The best shape of cluster for the spinless t–V model on the breathing kagome lattice at n = 1/2

Spinless fermions move on an infinite two-dimensional lattice with sites A, B and C in each cell. Each cell's bonds, with the far end's cell offset in brackets, are of two types:
  α (up triangles): A–B, A–C, B–C, with t = 1, V = 3
  β (down triangles): B–A(1,0), C–A(0,1), B–C(1,−1), with t = 0.3, V = 0.9
Each site has four bonds.

  H = Σ_bonds [−t T_ij + V q_i q_j],

with T_ij = c†_i c_j + h.c. and q_i = n_i − ½. There are n = 1/2 fermions per site, or 3/2 per cell, and e is the ground-state energy per site.

Which of these clusters of seven sites gives the highest lower bound on e? Sites are named by position, so B10 is site B of cell (1,0).
  (a) B01 C01 A02 B02 C10 A11 A12
  (b) A01 B01 C01 A02 B02 C10 C11
  (c) A00 B00 C00 A01 B01 B10 C10
  (d) A01 B01 C01 B02 C10 A11 C11
  (e) A01 B01 C01 A10 C10 A11 C11
  (f) A00 B00 C00 A01 B01 A10 C10
  (g) A00 B00 C00 A01 B01 C01 A10
  (h) B01 B02 C10 A11 B11 C11 A12
  (i) A01 B01 C01 A10 B10 C10 A11

Bounds are rounded outwards (lower ones down, upper ones up). Gaps come from the printed numbers.

Averaging a ground state over the lattice's symmetries keeps its energy and gives equivalent terms equal means. All sites are equivalent. So if a cluster operator h has the same total coefficient, for each type of term, as one cell of H − μ Σ q_i, then 3e = ⟨h⟩, which is at least the lowest level λ of h over all sectors of particle number. Each bound has its own best μ, and a cluster's means refer to a mixture of the lowest states of h with the right density. A cell has three α bonds and three β bonds, so with the sites numbered as listed, equal weights are:
cluster | bonds | shape | weight of a bond (α, β) | of a site
(a) | α 12 34, β 15 16 23 47 56 | triangle, four dangling sites | 3/2, 3/5 | 3/7
(b) | α 12 13 23 45, β 26 34 57 | triangle, four dangling sites | 3/4, 1 | 3/7
(c) | α 12 13 23 45 67, β 34 57 | triangle, four dangling sites | 3/5, 3/2 | 3/7
(d) | α 12 13 23 67, β 25 26 47 56 | two triangles, two dangling sites | 3/4, 3/4 | 3/7
(e) | α 12 13 23 45 67, β 25 26 56 | two triangles, two dangling sites | 3/5, 1 | 3/7
(f) | α 12 13 23 45 67, β 26 34 57 | triangle, 6-ring | 3/5, 1 | 3/7
(g) | α 12 13 23 45 46 56, β 27 34 | two triangles, one dangling site | 1/2, 3/2 | 3/7
(h) | α 45 46 56, β 13 14 26 27 34 67 | three triangles | 1, 1/2 | 3/7
(i) | α 12 13 23 45 46 56, β 26 27 67 | three triangles | 1/2, 1 | 3/7

Upper bounds come from trial states. Uncorrelated sites, filled at random, have energy 0. A Hartree–Fock state in a doubled cell (densities that differ by up to 0.39 on equivalent sites) gives e ≤ −0.8245. Separate strips holding 5/6 of the bonds, in matrix-product states of bond dimension 50, give e ≤ −0.8342. A gap is the distance from a lower bound to −0.8342, relative to the energy 0.8342 gained over the uncorrelated sites.

Each bound is at its best μ. N lists the particle numbers in one optimal mixture, with uncertified probabilities.
cluster | equal weights | optimized weights | gap | N | seconds
(a) | −1.8632 | −1.7659 | 112% | 3 (0.503), 4 (0.480), 5 (0.012), others (0.005) | 0.2
(b) | −1.2223 | −1.0184 | 22% | 3 (0.50), 4 (0.50) | 0.2
(c) | −1.2452 | −1.0262 | 23% | 3 (0.595), 4 (0.297), 5 (0.103), others (0.005) | 0.2
(d) | −1.1918 | −0.9380 | 12% | 2 (0.006), 3 (0.682), 4 (0.120), 5 (0.191), others (0.001) | 0.2
(e) | −1.2025 | −0.9375 | 12% | 3 (0.516), 4 (0.467), 5 (0.017) | 0.2
(f) | −1.2053 | −1.0110 | 21% | 3 (0.50), 4 (0.50) | 0.2
(g) | −1.0707 | −0.9772 | 17% | 3 (0.50), 4 (0.50) | 0.2
(h) | −1.0615 | −0.9278 | 11% | 3 (0.50), 4 (0.50) | 0.1
(i) | −0.9603 | −0.9230 | 11% | 3 (0.746), 4 (0.008), 5 (0.246) | 0.2

Cluster (i) is best either way. Here a cluster with more bonds always gives the better optimized bound. Reweighting helps (e) most, by 0.2650.

The weights of (a), at μ = −0.08, round to
  h = −2.8 T_12 − 0.2 T_34 − 0.6(T_15 + T_16)/2 − 0.3 T_23 + 8.69 q_1 q_2 + 0.31 q_3 q_4 + 1.82(q_1 q_5 + q_1 q_6)/2 + 0.8 q_2 q_3 + 0.08 q_5 q_6 + 0.11 q_1 + 0.11 q_2 + 0.01 q_3 + 0.01 q_4.
With 0, 1, 2, … fermions the lowest levels are about 2.80, −4.92, −5.298, −5.298, −5.298, −5.298, −4.90, 3.04. The proved minimum gives e ≥ −5.2983/3 = −1.7661. A separate certificate, not shown, has less rounded coefficients, and its own minimum over all particle numbers gives −1.7659.

The weights of (h), at μ = 0.84, round to
  h = −1.81(T_45 + T_56)/2 − 1.19 T_46 + 0.09(T_13 + T_27)/2 − 0.99(T_14 + T_26 + T_34 + T_67)/4 + 5.91(q_4 q_5 + q_5 q_6)/2 + 3.09 q_4 q_6 + 0.55(q_1 q_3 + q_2 q_7)/2 + 2.15(q_1 q_4 + q_2 q_6 + q_3 q_4 + q_6 q_7)/4 − 0.04(q_1 + q_2 + q_3 + q_7)/4 − 1.76(q_4 + q_6)/2 − 0.72 q_5.
The levels are about 4.18, −2.09, −2.66, −2.782, −2.784, −2.786, −2.24, 1.66. The proved minimum gives e ≥ −2.7859/3 ≥ −0.9287. A separate certificate with less rounded coefficients gives −0.9278.

For (i), at μ = 0.72, h is the sum over rows of the coefficient times the average of the operators.
operators | equal share | mean at equal shares (uncertified) | optimized coefficient, rounded
T_ij on α bonds, total −3:
  T_12, T_23, T_46, T_56 | 2/3 | 0.52 | −2.37
  T_13, T_45 | 1/3 | 0.54 | −0.63
T_ij on β bonds, total −0.9:
  T_26 | 1/3 | 0.24 | −0.49
  T_27, T_67 | 2/3 | 0.49 | −0.41
q_i q_j on α bonds, total 9:
  q_1 q_2, q_2 q_3, q_4 q_6, q_5 q_6 | 2/3 | −0.08 | 6.78
  q_1 q_3, q_4 q_5 | 1/3 | −0.08 | 2.22
q_i q_j on β bonds, total 2.7:
  q_2 q_6 | 1/3 | −0.001 | 1.47
  q_2 q_7, q_6 q_7 | 2/3 | −0.11 | 1.23
q_i, total −2.16:
  q_1, q_3, q_4, q_5 | 4/7 | 0.02 | −1.47
  q_2, q_6 | 2/7 | −0.15 | −0.83
  q_7 | 1/7 | 0.22 | 0.14
The levels are about 4.00, −0.02, −2.66, −2.770, −2.770, −2.763, −1.26, 1.84. The proved minimum gives e ≥ −2.7705/3 = −0.9235. A separate certificate with less rounded coefficients gives −0.9230. Equal weights let ⟨q_7⟩ exceed ⟨q_2⟩ by 0.37, and the optimum brings both to about 0.00.

The gap 0.0888 of (i) splits among the terms of H by the difference of their uncertified means:
term | coefficient per site | mean in the bound | in the best trial state | part of the gap
T_ij on α bonds | −1 | 0.4919 | 0.4904 | 0.002
T_ij on β bonds | −0.3 | 0.4186 | 0.2218 | 0.059
q_i q_j on α bonds | 3 | −0.0816 | −0.0823 | −0.002
q_i q_j on β bonds | 0.9 | −0.0675 | −0.0339 | 0.030

Two shapes can share H, each adding its own λ. Pairing (i) with (a), (b), (c), (d), (e), (f), (g) or (h) gains nothing at this precision.

Result: −0.9230 ≤ e ≤ −0.8342, a gap of 11%. The lower bound comes from the separate certificate for cluster (i). The best mean-field energy found, −0.8245, is too high by 0.0097 to 0.0985.

With V tripled, the optimized bounds become (a) −3.3288, (b) −1.8190, (c) −1.8302, (d) −1.5652, (e) −1.5642, (f) −1.8050, (g) −1.7774, (h) −1.5456 and (i) −1.5468, so now (h) is best.